The two lowest S levels of three bosons on a centre of charge 10, by Lehmann's method

Three identical spinless bosons of unit mass and charge −1 move around a fixed charge Z = 10. In the continuum and in atomic units, H = Σᵢ(pᵢ²/2 − 10/rᵢ) + Σᵢ<ⱼ 1/rᵢⱼ. The sector S has L = 0 and even parity, with multiplets at E₁ ≤ E₂ ≤ …. Enclose E₁ and E₂.

Bounds and ranges are rounded outwards (lower ends down, upper ends up), with c and η rounded up. Gaps and the last table's ranges come from the printed numbers.

For a large nuclear charge Z, first-order perturbation theory gives:
order as Z → ∞ | configuration | energy | at Z = 10
1 | 1s³ | −(3/2)Z² + 1.8750Z | −131.25
2 | 1s²2s | −(9/8)Z² + 1.0886Z | −101.61
3 | 1s²3s | −(19/18)Z² + 0.8355Z | −97.20

Lehmann's method needs a proved count of the S levels below some ρ. Bazley's inequality 1/r₁₂ ≥ P(P r₁₂ P)⁻¹P gives solvable Hamiltonians below H, where P projects on pairs from a set of hydrogenic and compact Slater-type orbitals. All omitted orbitals of each l are lowered to the first of them (marked ≥) and feel no repulsion, so the lowest state that uses one is infinitely degenerate, and caps every bound.
orbitals | states | cap (core + omitted orbitals) | E₁ ≥ | E₂ ≥ | E₃ ≥
no repulsion | – | – | −150 | −112.5 | −105.556
1s–3s | 10 | S + ≥4s at −98.384 | −135.807 | −104.262 | −99.216
1s–4s + 5 compact | 84 | S + ≥5s at −96.109 | −132.649 | −102.688 | −97.924
1s–4s + 25 compact | 1355 | S + ≥5s at −95.982 | −132.261 | −102.313 | −97.658
1s–7s + 25 compact | 1785 | S + ≥8s at −94.764 | −132.261 | −102.312 | −97.646

From above, 450 Gaussians exp(−Σ aᵢⱼ rᵢ·rⱼ), projected on S, give E₁ ≤ −132.0532398 and E₂ ≤ −102.207991. E₁ and E₂ are at least 29 apart; E₂ and E₃ are at least 4.5 apart. So exactly two levels lie below ρ = −97.646.

If (H − x)(H − ρ)/(H + c) is negative on a j-dimensional trial space, with H + c > 0, at least j levels lie between x and ρ. For normalized Ritz vectors ψᵢ with values Uᵢ, the inverse is needed only on Rᵢ = (H − Uᵢ)ψᵢ, and only from above (Goerisch). Split H into kinetic and potential energy, T + V. In this sector H ≥ −132.261, so a dilation gives 0.66T + V ≥ −132.261/0.66. Hence H + c ≥ 0.34(T + 40) for c = 214 ≥ 0.34 × 40 + 132.261/0.66. Heat kernels then give a matrix η ≥ ⟨Rᵢ,(T + 40)⁻¹Rⱼ⟩. As (ρ + c)/0.34 ≤ 343, level i loses about 343ηᵢᵢ/(ρ − Uᵢ) while that is well below the spacings. Otherwise a higher vector's loss can drag down the levels beneath it. The proved bounds solve the whole 2×2 problem, in ball arithmetic.
10 Gaussians (0.7 s):
  U₁ = −131.826, ‖R₁‖² = 3320, η₁₁ = 0.218, proved E₁ ≥ −133.97
  U₂ = −101.970, ‖R₂‖² = 2570, η₂₂ = 0.242, proved E₂ ≥ −118.3
30 Gaussians (3.0 s):
  U₁ = −132.041, ‖R₁‖² = 1020, loss ≈ 343 × 0.0124/34.4 = 0.12, proved E₁ ≥ −132.164
  U₂ = −102.192, ‖R₂‖² = 821, loss ≈ 343 × 0.0141/4.55 = 1.1, proved E₂ ≥ −103.24
80 Gaussians (7.0 s):
  U₁ = −132.05281, ‖R₁‖² = 257, loss ≈ 343 × 4.67×10⁻⁴/34.4 = 0.0047, proved E₁ ≥ −132.05745
  U₂ = −102.2074, ‖R₂‖² = 197, loss ≈ 343 × 5.82×10⁻⁴/4.56 = 0.044, proved E₂ ≥ −102.2511
200 Gaussians (25 s):
  U₁ = −132.053229, ‖R₁‖² = 49.6, loss ≈ 343 × 1.42×10⁻⁵/34.4 = 1.4×10⁻⁴, proved E₁ ≥ −132.053371
  U₂ = −102.20797, ‖R₂‖² = 65.3, loss ≈ 343 × 1.87×10⁻⁵/4.56 = 0.0014, proved E₂ ≥ −102.20938
450 Gaussians (89 s):
  U₁ = −132.0532398, ‖R₁‖² = 14.3, loss ≈ 343 × 3.41×10⁻⁶/34.4 = 3.4×10⁻⁵, proved E₁ ≥ −132.0532738
  U₂ = −102.207991, ‖R₂‖² = 16.9, loss ≈ 343 × 5.05×10⁻⁶/4.56 = 3.8×10⁻⁴, proved E₂ ≥ −102.208370

Lower bounds with 450 Gaussians, and gaps relative to binding energies of about 38.1 and 8.30:
method | E₁ | E₂
comparison Hamiltonian | −132.261 (0.55%) | −102.312 (1.3%)
Lehmann without the weight 1/(H + c) | −132.471 (1.1%) | −105.93 (45%)
one vector, ρ = the next comparison level | −132.0532777 (0.000099%) | −102.208370 (0.0046%)
one vector, ρ = the bound just proved for the level above | −132.0532776 (0.000099%) | −102.208370 (0.0046%)
both vectors together | −132.0532738 (0.000089%) | −102.208370 (0.0046%)
For E₁, moving ρ from −102.312 to −97.646 by including the higher vector narrows the gap by a factor of 1.1.

The S continuum starts at the lowest S level of two bosons, which a separate calculation puts in [−93.906820, −93.906805]. The best enclosures follow, with each binding energy also written as 32/ν². The last two columns are the trial states', and uncertified.
i | Eᵢ | Eᵢ − E₁ | binding | ν | ⟨Σrᵢ⟩ | repulsion
1 | [−132.0532738, −132.0532398] | 0 | [38.146419, 38.146469] | [0.91589948, 0.91590010] | 0.487 | 17.15
2 | [−102.208370, −102.207991] | [29.84486, 29.84529] | [8.30117, 8.30157] | [1.963337, 1.963385] | 1.04 | 9.701